11 repelling beads joined by 13 springs into two beads bridged by strands of 3, 3, 3 and 4 springs

Classical beads a to k move in three dimensions. Each of the springs ab, af, ah, ak, bc, cd, de, dg, di, ef, gh, ij, jk has the energy r²/2, and each of the 55 pairs of beads adds 1/r², r being their distance. Springs can cross. Enclose the lowest energy E₀.

Bounds are rounded outwards (lower ones down, upper ones up), the best c down, and energies in other dimensions up. Unless stated otherwise, gaps come from the printed bounds.

For any w > 0, 1/r² ≥ m(w) − wr²/2 with m = √(2w), and equality at w = 2/r⁴. Giving each pair a weight w leaves Σ m(w) plus a quadratic form in the positions, with the matrix Ω = L − L(w), where L is the springs' graph Laplacian and L(w) that of the weights. So Ω ⪰ 0 proves E₀ ≥ Σ m(w).

Equal weights. The degrees are 4, 2, 2, 4, 2, 2, 2, 2, 2, 2, 2, and det(λ − L) = λ(λ − 1)²(λ − 3)²(λ³ − 9λ² + 22λ − 11)(λ³ − 9λ² + 22λ − 15). Its lowest nonzero root, 0.6699, must cover the eigenvalue 11w of L(w), so w = 0.0609 and E₀ ≥ 19.19.

Paths. There are 13, 21, 21 pairs at graph distances D = 1, 2, 3. Try w = c/D⁴. By Cauchy–Schwarz a pair's r² is at most D times the sum of r² along a shortest path, so it loads each spring there by c/D³, shared equally among such paths. The loads, divided by c, are
ak di: 1 + 4/8 + 7/27 = 1.7593
ab af ah cd de dg: 1 + 4/8 + (13/3)/27 = 1.6605
ij jk: 1 + 2/8 + 5/27 = 1.4352
bc ef gh: 1 + 2/8 + (13/3)/27 = 1.4105
Loads up to 1 keep Ω ⪰ 0, so c ≈ 0.5684. The unrounded c gives m ≈ 1.0662, 0.2666, 0.1185 and E₀ ≥ 21.94. Testing Ω directly allows c = 0.6906, for 24.19.

Free weights. E is convex in the Gram matrix of the beads, so its minimum in 10 dimensions is easy to find, and its unrounded distances give the best w, here rounded down.
pairs | D | r | w | m | r in 3D
ab af ah cd de dg | 1 | 1.453 | 0.449 | 0.9476 | 1.46–1.47
ak di | 1 | 1.480 | 0.416 | 0.9121 | 1.50
bc ef gh | 1 | 1.348 | 0.605 | 1.1000 | 1.35–1.36
ij jk | 1 | 1.356 | 0.591 | 1.0872 | 1.37
ac ae ag bd df dh | 2 | 2.266 | 0.0758 | 0.3894 | 2.27–2.28
aj dj | 2 | 2.481 | 0.0527 | 0.3247 | 2.50
bf bh ce cg eg fh | 2 | 2.241 | 0.0792 | 0.3980 | 1.96–2.78
bk ci ei fk gi hk | 2 | 2.398 | 0.0604 | 0.3476 | 2.11–2.94
ik | 2 | 2.282 | 0.0737 | 0.3839 | 2.30
ad | 3 | 2.244 | 0.0788 | 0.3970 | 2.23
ai dk | 3 | 2.704 | 0.0374 | 0.2735 | 2.72
be bg cf ch eh fg | 3 | 2.615 | 0.0427 | 0.2922 | 2.38–3.09
bi ck ek fi gk hi | 3 | 2.971 | 0.0256 | 0.2263 | 2.75–3.43
bj cj ej fj gj hj | 3 | 3.067 | 0.0226 | 0.2126 | 2.74–3.70
Ω has the diagonal 1.841, 0.518, 0.518, 1.841, 0.518, 0.518, 0.518, 0.518, 0.624, 0.577, 0.624, and exact elimination finds only the positive pivots 1.84, 0.353, 0.122, 0.152, 0.321, 0.003, 0.276, 0.003, 0.005, 0.004. So E₀ ≥ 26.15. Weights of 14 digits (<0.01 s) give 26.17, and with the best of 150 descents in 3D,
26.17 ≤ E₀ ≤ 26.55.

Relative to the upper bound, the gap is 28% with equal weights, 17% with paths, 8.9% with the best c and 1.4% with free weights. The relaxed optimum spans 4 dimensions (numerically), with Σx² = 10.2, 7.85, 5.02, 5.02 along its principal axes. The trial has Σx² = 12.9, 7.89, 7.70. Of the gap, from unrounded values, 0.1% is the quadratic form Ω, and the tangents lose 99.9%, led by the rows of bf (35.5%), bk (27.6%) and bj (14.2%). The best energies found in 1D (51.85) and in 2D (30.17) obey the same bound.